Two qubits with XX coupling, and two modes with transverse coupling

With Pauli matrices X, Y, Z and untruncated oscillators a and b, in units of a's quantum,
H = 1.5(Z₁ + Z₂) − 0.5X₁X₂ + a†a + 2b†b + 0.6(X₁ − X₂)(a + a†) + 0.5X₂(b + b†).
Bound the ground energy E from below, by sums of squares and by constraints on the ground state's moments.

Bounds are rounded outwards (lower ones down, upper ones up). Gaps and percentages come from the printed numbers, unless stated otherwise.

H is real and commutes with Z₁Z₂(−1)^(a†a + b†b). A Ritz state with up to 10 quanta gives E ≤ −3.26293848, which is S ≈ 0.222 below the uncoupled level at −3.041. Dropping the squares A†A with A = 0.6(X₁ − X₂) + a and 2A†A with A = 0.25X₂ + b leaves −0.845 + 1.5(Z₁ + Z₂) + 0.22X₁X₂, so E ≥ −3.8531, a gap of 2.7 S.

Any other squares A†A may be dropped too, if what remains acts on the qubits alone. Letting A combine a, a†, b, b† and qubit operators of the same symmetry gives −3.2694, closing 99% of that gap. Further terms in A, the best pair first, with the runners-up in brackets:
Z₂a and Z₂a†: −3.2661, 99% closed (in their place, the pair with Z₁Z₂a would reach about −3.2665 and that with X₁X₂a −3.2667).

Pruned and rounded, such a certificate is H = R + Σ Qᵢⱼvᵢ†vⱼ, with Q positive semidefinite and given by its lower triangle:
v = (X₁, iY₁, X₂, iY₂, a, a†, b, b†),
Q = [0.835; −0.75, 0.707; −0.25, 0.109, 0.888; 0.102, 0, −0.75, 0.685; 0.376, −0.202, −0.379, 0.198, 0.864; 0.224, −0.202, −0.221, 0.198, 0, 0.136; 0.007, −0.009, 0.359, −0.137, 0.042, 0.014, 1.971; −0.007, −0.009, 0.141, −0.137, −0.014, −0.042, 0, 0.029].
Expanding reproduces H's terms with oscillators, for example:
X₁a: 0.376 + 0.224 = 0.6
X₂a: −0.379 − 0.221 = −0.6
X₂b: 0.359 + 0.141 = 0.5
a†a: 0.864 + 0.136 = 1
b†b: 1.971 + 0.029 = 2
iY₁a: 0.202 − 0.202 = 0
iY₂a: −0.198 + 0.198 = 0
X₁b: 0.007 − 0.007 = 0
iY₁b: 0.009 − 0.009 = 0
iY₂b: 0.137 − 0.137 = 0
What remains is R = −3.28, so E ≥ −3.28. This short version closes 97% of the first gap.

Allowing every A that is linear in the oscillators is the same as minimizing ⟨H⟩ over moments of degree 2 with all ⟨A†A⟩ ≥ 0, and gives −3.26305. An eigenstate also has ⟨[H, O]⟩ = 0, which that optimum violates. Of the most violated cases, these four gain most, with shares from unrounded bounds:
[H, X₁X₂b²] = −X₁b − 4X₁X₂b² + 3i(X₁Y₂b² + Y₁X₂b²) has the mean −0.0053. Imposed alone, it closes 1.3% of what is left.
[H, X₁a] = −0.6 + 0.6X₁X₂ − X₁a + 3iY₁a has the mean 7.6e-4. Imposed alone, it closes under 1% of what is left.
[H, X₁X₂ab] = −0.5X₁a + 0.6(X₁b − X₂b) − 3X₁X₂ab + 3i(X₁Y₂ab + Y₁X₂ab) has the mean −0.0012. Imposed alone, it closes under 1% of what is left.
[H, X₁X₂a²] = 1.2(X₁a − X₂a) − 2X₁X₂a² + 3i(X₁Y₂a² + Y₁X₂a²) has the mean 0.0013. Imposed alone, it closes under 1% of what is left.
A ground state has ⟨O†[H, O]⟩ ≥ 0 as well, since O cannot lower its energy. The cases that limit the fourth moments are
O = a²: ⟨1.2(X₁a†²a − X₂a†²a) + 2a†²a²⟩ ≤ 0.
O = ab: ⟨0.5X₂a†b†a + 0.6(X₁a†b†b − X₂a†b†b) + 3a†b†ab⟩ ≤ 0.
O = b²: ⟨X₂b†²b + 4b†²b²⟩ ≤ 0.

In the table O runs over the products whose commutator fits the degree, and ⟨Oᵢ†[H, Oⱼ]⟩ is a positive matrix.
constraints | moments | lower bound | gap/S | time
degree 2: squares | 65 | −3.26305 | 5.0e-4 | 20 ms
and [H, O] | 65 | −3.262979 | 1.8e-4 | 20 ms
and O†[H, O] | 65 | −3.262979 | 1.8e-4 | 50 ms
degree 4: squares alone | 291 | −3.26305 | 5.0e-4 | 0.2 s
and O†[H, O] for O = a², ab, b² | 291 | −3.262955 | 7.4e-5 | 0.2 s
and [H, O] | 291 | −3.2629439 | 2.4e-5 | 0.3 s
and O†[H, O] | 291 | −3.26293849* | 4.5e-8 | 1 s
*Proved, but the solver was too inaccurate to tell whether these constraints give more.
Squares of degree 4 alone gain nothing, as their quartic terms cannot cancel. The solver's residuals are bounded with the ground state's ‖aᵏψ‖ ≤ 1.2ᵏ and ‖bᵏψ‖ ≤ 0.25ᵏ, which follow from taking those powers for O. Maximizing ⟨H⟩ under the last row's constraints gives E ≤ −3.2629384 with no trial state.

With ⟨H⟩ held below the Ritz bound, the sixth row encloses these moments of the equal mixture of ground states:
moment | first row's optimum (uncertified) | proved
⟨Z₁⟩ | −0.948 | [−0.9483, −0.9482]
⟨Z₂⟩ | −0.925 | [−0.9248, −0.9247]
⟨X₁X₂⟩ | 0.039 | [0.0392, 0.0393]
⟨X₁a⟩ | −0.181 | [−0.1801, −0.1800]
⟨X₂a⟩ | 0.189 | [0.1891, 0.1892]
⟨X₂b⟩ | −0.113 | [−0.1130, −0.1129]
⟨a²⟩ | 0.222 | [0.2215, 0.2216]
⟨a†a⟩ | 0.095 | [0.0942, 0.0943]
⟨b†b⟩ | 0.014 | [0.0140, 0.0141]